Certifying the spin gap of p-divinylbenzene in the Hubbard model

The molecule is C₁₀H₁₀, with the SMILES C=Cc1ccc(C=C)cc1. Its 10 carbons, numbered in that order, have one π orbital each, and the 10 bonds are 1–2–…–8, 9–10, 3–10 and 6–9. The Hamiltonian is H = −t Σ hᵢⱼ + U Σ nᵢ↑nᵢ↓, where hᵢⱼ = Σσ (c†ᵢσ cⱼσ + h.c.) hops along a bond. Here t = 1 and U = 1, so energies are in units of t.

For 10 π electrons in this finite lattice model, E(S) is the lowest energy with total spin S. Which spin lies lowest, and by how much?

Bounds are rounded outwards (lower ones down, upper ones up). Gaps and percentages come from the rounded numbers.

The Hückel levels are ±2.214, ±1.675, ±1 (twice) and ±0.539, so 10 free electrons close a shell below a gap of 1.078. Atom by atom, the frontier orbitals are (0.47, 0.26, −0.34, −0.22, 0.22, 0.34, −0.26, −0.47, 0.22, −0.22) at −0.539 and (0.47, −0.26, −0.34, 0.22, 0.22, −0.34, −0.26, 0.47, 0.22, 0.22) at 0.539. Atoms 1, 3, 5, 7 and 9 form one sublattice, against five in the other, so Lieb's theorem gives S = 0, but not the size of the gap. The table has the first four of the six possible spins.

S | multiplets | free electrons | E(S) ≤ (Lanczos vector)
0 | 19,404 | −12.86 | −10.554
1 | 29,700 | −11.78 | −9.613
2 | 12,375 | −9.78 | −8.024
3 | 1,925 | −7.78 | −6.391

The trial states suggest Δ = E(1) − E(0) ≈ 0.941, but a positive lower bound on Δ needs a lower bound on E(1) above −10.554. We minimize ⟨H⟩ over moments for which ⟨A†B⟩ is a positive semidefinite matrix, and verify the dual solution in interval arithmetic. The sector enters as ⟨A†Z⟩ = 0 for Z = Σnᵢ − 10 and the total Sᶻ − S and S⁺, which annihilate a multiplet's top state. Moments are averaged over particle–hole conjugation and the four permutations of the atoms that preserve H. Rung 0 draws A and B from 1, cᵢσ, nᵢ, nᵢ↑nᵢ↓, cᵢ↑cᵢ↓ and the spins Sᵢ, and each later rung adds a family, all together with adjoints, spin-rotated images and i ↔ j.

rung | added | moments | seconds | E(0) ≥ | E(1) ≥ | Δ ≥ | Δ ≤
0 | – | 87 and 146 | 0.2 | −12.858 | −11.779 | −1.225 | 3.245
1 | nᵢ↓cᵢ↑ on the 10 atoms | 111 and 194 | 0.3 | −10.656 | −9.820 | 0.734 | 1.043
2 | Sᶻᵢcⱼ↑ + S⁻ᵢcⱼ↓ on the 10 bonds | 186 and 351 | 0.3 | −10.598 | −9.702 | 0.852 | 0.985
3 | Sᶻᵢcₖ↑ + S⁻ᵢcₖ↓ on the 12 pairs i, k two bonds apart | 327 and 640 | 1.1 | −10.580 | −9.685 | 0.869 | 0.967
4 | c†ᵢσ cⱼσ′ and cᵢσ cⱼσ′ on the 10 bonds | 424 and 845 | 2.0 | −10.578 | −9.682 | 0.872 | 0.965
5 | c†ⱼ↓cᵢ↑cᵢ↓ on the 10 bonds | 568 and 1147 | 4.4 | −10.572 | −9.656 | 0.898 | 0.959
6 | nᵢcⱼ↑ on the 10 bonds | 749 and 1523 | 7.1 | −10.563 | −9.642 | 0.912 | 0.950

Rung 1 is the first to prove Δ > 0, and the last bracket is 4.0% as wide as the expected gap. For the other spins, rung 1 without the condition on S⁺ gives E(S) ≥ −8.325 for all S ≥ 2. So the ground state is a singlet, and these bounds put every other spin at least 0.912 higher. The differences of each rung's two lower bounds, 0.836, 0.896, 0.895, 0.896, 0.916 and 0.921 from rung 1 on, are only estimates. At rung 6, a rotation-invariant mixture with only ⟨S²⟩ ≥ 2 has 749 moments and gives E(1) ≥ −10.424, a loss of 0.782. Keeping Sᶻ = 1 but dropping the condition on S⁺ gives −9.642, with no loss at these digits.

Some uncertified moments at rung 6, beside the symmetry-averaged trial states', are:

moment | S = 0, optimum | S = 0, trial | S = 1, optimum | S = 1, trial
⟨Sᶻ₁⟩ | 0.000 | 0.000 | 0.247 | 0.254
⟨Sᶻ₂⟩ | 0.000 | 0.000 | 0.054 | 0.049
⟨Sᶻ₃⟩ | 0.000 | 0.000 | 0.108 | 0.113
⟨Sᶻ₄⟩ | 0.000 | 0.000 | 0.046 | 0.042
⟨h₁₂⟩ | 1.767 | 1.770 | 1.258 | 1.258
⟨h₂₃⟩ | 0.814 | 0.810 | 1.166 | 1.180
⟨h₃₄⟩ | 1.190 | 1.191 | 0.915 | 0.900
⟨h₄₅⟩ | 1.365 | 1.367 | 1.526 | 1.555
electrons per orbital at −1.000 | 1.978 | 1.980 | 1.952 | 1.967
electrons per orbital at −0.539 | 1.964 | 1.971 | 1.058 | 1.026
electrons per orbital at 0.539 | 0.036 | 0.029 | 0.942 | 0.974
electrons per orbital at 1.000 | 0.022 | 0.020 | 0.048 | 0.033

For other values of U the first rungs give these lower bounds on Δ.

U | E(0) ≤ | E(1) ≤ | difference | rung 1 | rung 2 | rung 3 | rung 4 | rung 5 | rung 6
2 | −8.639 | −7.840 | 0.799 | 0.277 | 0.581 | 0.622 | 0.630 | 0.672 | 0.700
4 | −5.900 | −5.381 | 0.519 | −0.349 | 0.142 | 0.250 | 0.258 | 0.292 | 0.323
8 | −3.332 | −3.084 | 0.248 | −0.586 | −0.119 | 0.044 | 0.045 | 0.061 | 0.082
16 | −1.730 | −1.608 | 0.122 | −0.408 | −0.109 | 0.020 | 0.020 | 0.025 | 0.032